Random springs in a harmonic zigzag chain: the zero-point energy

Atoms of mass 1 on the infinite zigzag chain (short bonds join i to i + 1, and long bonds i to i + 2) have one displacement x each. A site has 2 short bonds and 2 long bonds. A bond costs ½K(x_i − x_j)², with K = 2 (short) and 1 (long). Independently, with probability 1/4, each long bond has its stiffness multiplied by 4.
Bound the quantum ground-state energy per atom, e, with ħ = 1.

Bounds and ranges, including those in percent, are rounded outwards (lower ends down, upper ends up). Gaps and other percentages come from the printed bounds.

Let ξ = 1 or 4 be the factor on a long bond's stiffness, so that ξ_k = ⟨ξᵏ⟩ = 7/4, 19/4, 67/4, 259/4. With D the force-constant matrix in mass-weighted coordinates, e = ½ tr √D per atom. This is 1.14451 to 1.14457 if every ξ = 1, and 1.63098 to 1.63105 if every ξ = 4. It is jointly concave in the ξ's and, as a trace norm, jointly convex in their square roots. By Jensen's inequality, the uniform crystal with ξ = 7/4 gives e ≤ 1.2881, and that with ξ = 25/16 = ⟨√ξ⟩² gives e ≥ 1.2541. Raising one ξ lowers D^(−1/2), and with it the slope of e in any other, so e is also concave in the probability. Two pure domains thus give e ≥ 3/4 × 1.14451 + 1/4 × 1.63098 ≥ 1.2661.

At most μ₀ = 1 mode per atom can have ω > 0. The moments μ_k = tr Dᵏ per atom are sums over closed walks on the springs. Staying on one has the weight K(1/m_i + 1/m_j), and stepping to another at the same atom ±K/m. Using one long bond j times brings a factor ξ_j:
μ₁ = 4 + 2ξ₁ = 15/2
μ₂ = 24 + 16ξ₁ + 4ξ₂ + 2ξ₁² = 617/8
μ₃ = 160 + 120ξ₁ + 48ξ₂ + 24ξ₁² + 8ξ₃ + 12ξ₁ξ₂ = 3621/4
μ₄ = 1120 + 896ξ₁ + 448ξ₂ + 224ξ₁² + 128ξ₃ + 192ξ₁ξ₂ + 16ξ₄ + 32ξ₁ξ₃ + 18ξ₂² + 4ξ₁²ξ₂ = 186885/16

Now 2e sums ω over the modes, and μ_k sums ω²ᵏ. By Hölder's inequality, e ≤ ½√(μ₀μ₁) ≤ 1.3694 and e ≥ ½√(μ₁³/μ₂) ≥ 1.1694. Polynomials that are nonnegative for ω ≥ 0 and have no odd power beyond ω, summed over the modes, do better:
(ω − 2)²(ω − 3.5)²(ω² + 11ω + 37.25) = ω⁶ − 39.5ω⁴ + 850.3125ω² − 2329.25ω + 1825.25 ≥ 0, so 4658.5e ≤ 1825.25μ₀ + 850.3125μ₁ − 39.5μ₂ + μ₃, or e ≤ 1.3012.
ω(ω − 3)²(ω − 4)²(61ω³ + 854ω² + 4309ω + 8232) = 61ω⁸ − 3194ω⁶ + 64621ω⁴ − 762480ω² + 1185408ω ≥ 0, so 2370816e ≥ 762480μ₁ − 64621μ₂ + 3194μ₃ − 61μ₄, or e ≥ 1.2289.

Such polynomials with n double roots need the moments up to μ_2n, and the best roots are Gauss nodes. The moments are exact, from an expansion in the fluctuations of ξ with the listed number of terms.
n | μ_2n/μ_(2n−1) | terms | e ≥ | e ≤ | gap/upper bound | seconds from n − 1 to n
2 | 12.9 | 36 | 1.235 | 1.301 | 5.1% | 0.002
3 | 14.6 | 130 | 1.251 | 1.283 | 2.5% | 0.002
4 | 15.6 | 444 | 1.2597 | 1.2779 | 1.4% | 0.004
5 | 16.3 | 1438 | 1.2631 | 1.2751 | 0.94% | 0.008
6 | 16.7 | 4320 | 1.2652 | 1.2739 | 0.68% | 0.02
8 | 17.4 | 36010 | 1.2675 | 1.2725 | 0.39% | 0.2
10 | 17.7 | 282064 | 1.2685 | 1.2718 | 0.26% | 2
12 | 18.0 | 2126024 | 1.26918 | 1.27144 | 0.18% | 19
In all, 1.26918 ≤ e ≤ 1.27144.

The random mixture lies 0.2% to 0.5% above two pure domains. At other probabilities, with n = 11:
probability | μ₁ | μ₂ | e ≥ | e ≤ | excess over domains
0.1 | 6.6 | 58.18 | 1.19357 | 1.19628 | 0.02% to 0.27%
0.5 | 9 | 110.5 | 1.39230 | 1.39478 | 0.3% to 0.6%
0.75 | 10.5 | 146.125 | 1.51269 | 1.51489 | 0.2% to 0.4%
0.9 | 11.4 | 168.58 | 1.58336 | 1.58538 | 0.06% to 0.20%